A spin-4 Bose gas with collision energies 0, 7, 6, 0, 2: bounds for all particle numbers

N bosons of spin f = 4 share one spatial mode, so each has 9 states. With n_F the number of pairs of total spin F = 0, 2, 4, 6, 8,
H = 7 n₂ + 6 n₄ + 2 n₈.
Bound the ground-state energy E_N for every N, and the energy per pair e = lim 2E_N/N².

After allowing for any numerical error, bounds are rounded outwards (lower ones down, upper ones up), and the certificate's constant and x_F terms down. Gaps and percentages come from the printed numbers.

The energy per pair is linear in the fractions x_F of pairs with each F, and any condensate bounds it from above. In one Zeeman state the x_F are squared Clebsch–Gordan coefficients, and the energies are about 2 for |4⟩, 1.067 for |3⟩, 2.750 for |2⟩, 3.377 for |1⟩ and 2.743 for |0⟩. The lowest has x = (0, 0, 0, 7/15, 8/15) and the energy 16/15. Among all superpositions of two Zeeman states, the following have the two lowest interior minima. The state √p |4⟩ + √(1 − p) |1⟩ has 2 p² + (922/273) (1 − p)² + (4/5) p(1 − p), which is 5626/3905 ≤ 1.441 at p = 508/781. The state √p |4⟩ + √(1 − p) |2⟩ has 2 p² + (1966/715) (1 − p)² + (28/15) p(1 − p), which is 18614/11595 ≤ 1.606 at p = 487/773. A search over all 9 amplitudes finds nothing below the best of these, so e ≤ 1.067, with x ≈ (0, 0, 0, 0.467, 0.533).

For k = 1, …, 8, the rank-k multipole's square, N + 2 Σ R_k(F) n_F with the 6j symbol R_k(F) = 9{4 4 F; 4 4 k}, isn't negative. So G_k = Σ R_k(F) x_F ≥ −1/(N − 1), which tends to 0. Minimizing over the x_F under such conditions bounds e from below. Start from e ≥ 0 at x₀ = 1, and each time impose the violated one that gains most. Bounds come from the unrounded minima.
1. G₃ = (−770 x₀ − 167 x₂ + 365 x₄ − 119 x₆ + 196 x₈)/770 is −1 there. Imposing G₃ ≥ 0 gives e ≥ 0.755, at x₆ = 28/45 and x₈ = 17/45. In its place, G₁ (which was −1.0) would give no gain, G₅ (which was −1.0) would give no gain and G₇ (which was −1.0) would give no gain.
2. G₂ = (1540 x₀ + 883 x₂ − 230 x₄ − 791 x₆ + 784 x₈)/1540 is −7/55 there. Imposing G₂ ≥ 0 gives e ≥ 0.900, at x₀ = 2/57, x₆ = 88/171 and x₈ = 77/171.
3. G₇ = (−1430 x₀ + 364 x₂ + 560 x₄ + 76 x₆ + x₈)/1430 is −0.00742 there. Imposing G₇ ≥ 0 gives e ≥ 0.923, at x₀ ≈ 0.027, x₆ ≈ 0.511 and x₈ ≈ 0.462.
All 8 now hold. As Σ x_F = 1,
7 x₂ + 6 x₄ + 2 x₈ ≥ 0.923 + 2.111 G₂ + 3.034 G₇ + 4.0943 x₂ + 4.2041 x₄,
so for every N, 0.923 N(N − 1) − 5.145 N ≤ 2E_N ≤ (16/15) N(N − 1). This certificate is rounded.

Unrounded, the best condensate has G₁ ≈ 0.45, G₂ ≈ 0.032, G₃ ≈ 0.064, G₄ ≈ 0.22, G₅ ≈ 0.21, G₆ ≈ 0.10, G₇ ≈ 0.025, G₈ ≈ 0.0026. With its energy rounded up to 1.067, the excess of 0.144 over 0.923 comes from the certificate's terms (multiplier times value in the unrounded state), led by 3.034·0.0252 for G₇ (53%) and 2.111·0.0318 for G₂ (47%).

Any q of the bosons have at least the q-particle ground energy, so that energy per pair also bounds e. It can be taken for the plain H, or after subtracting the best multiples of the G_k.
q | levels | e ≥, plain | e ≥, with G_k | gap | time
2 | 5 | 0.000 | 0.923 | 8.6% | <1 ms
3 | 13 | 0.533 | 0.979 | 5.3% | 70 ms
4 | 33 | 0.711 | 0.979 | 5.3% | 0.1 s
6 | 151 | 0.853 | 1.004 | 3.8% | 90 ms
8 | 526 | 0.914 | 1.004 | 3.8% | 0.3 s
Gaps are shares of 41/15 − 1.067, the gain over the mean pair energy. So 1.004 ≤ e ≤ 1.067, with the lower bound from the row q = 6, whose own certificate isn't printed. With the energy capped at that upper bound, the linear program proves that the optimal condensate has x₀ ≤ 0.041 and a spin per boson, √(20 G₁), of 2.46 to 3.01.

At finite N, the bounds on E_N are:
N | ≥ (same certificate) | ≥ (linear program at this N) | ≤ (diagonalization) | ≤ (condensate)
6 | −1.6 | 3.9 | 12.9 | 16.0
8 | 5.2 | 12.4 | 25.7 | 29.9
9 | 10.0 | 18.1 | 33.7 | 38.4
12 | 30.0 | 40.3 | 64.1 | 70.4
16 | 69.6 | 82.6 | 119.5 | 128.0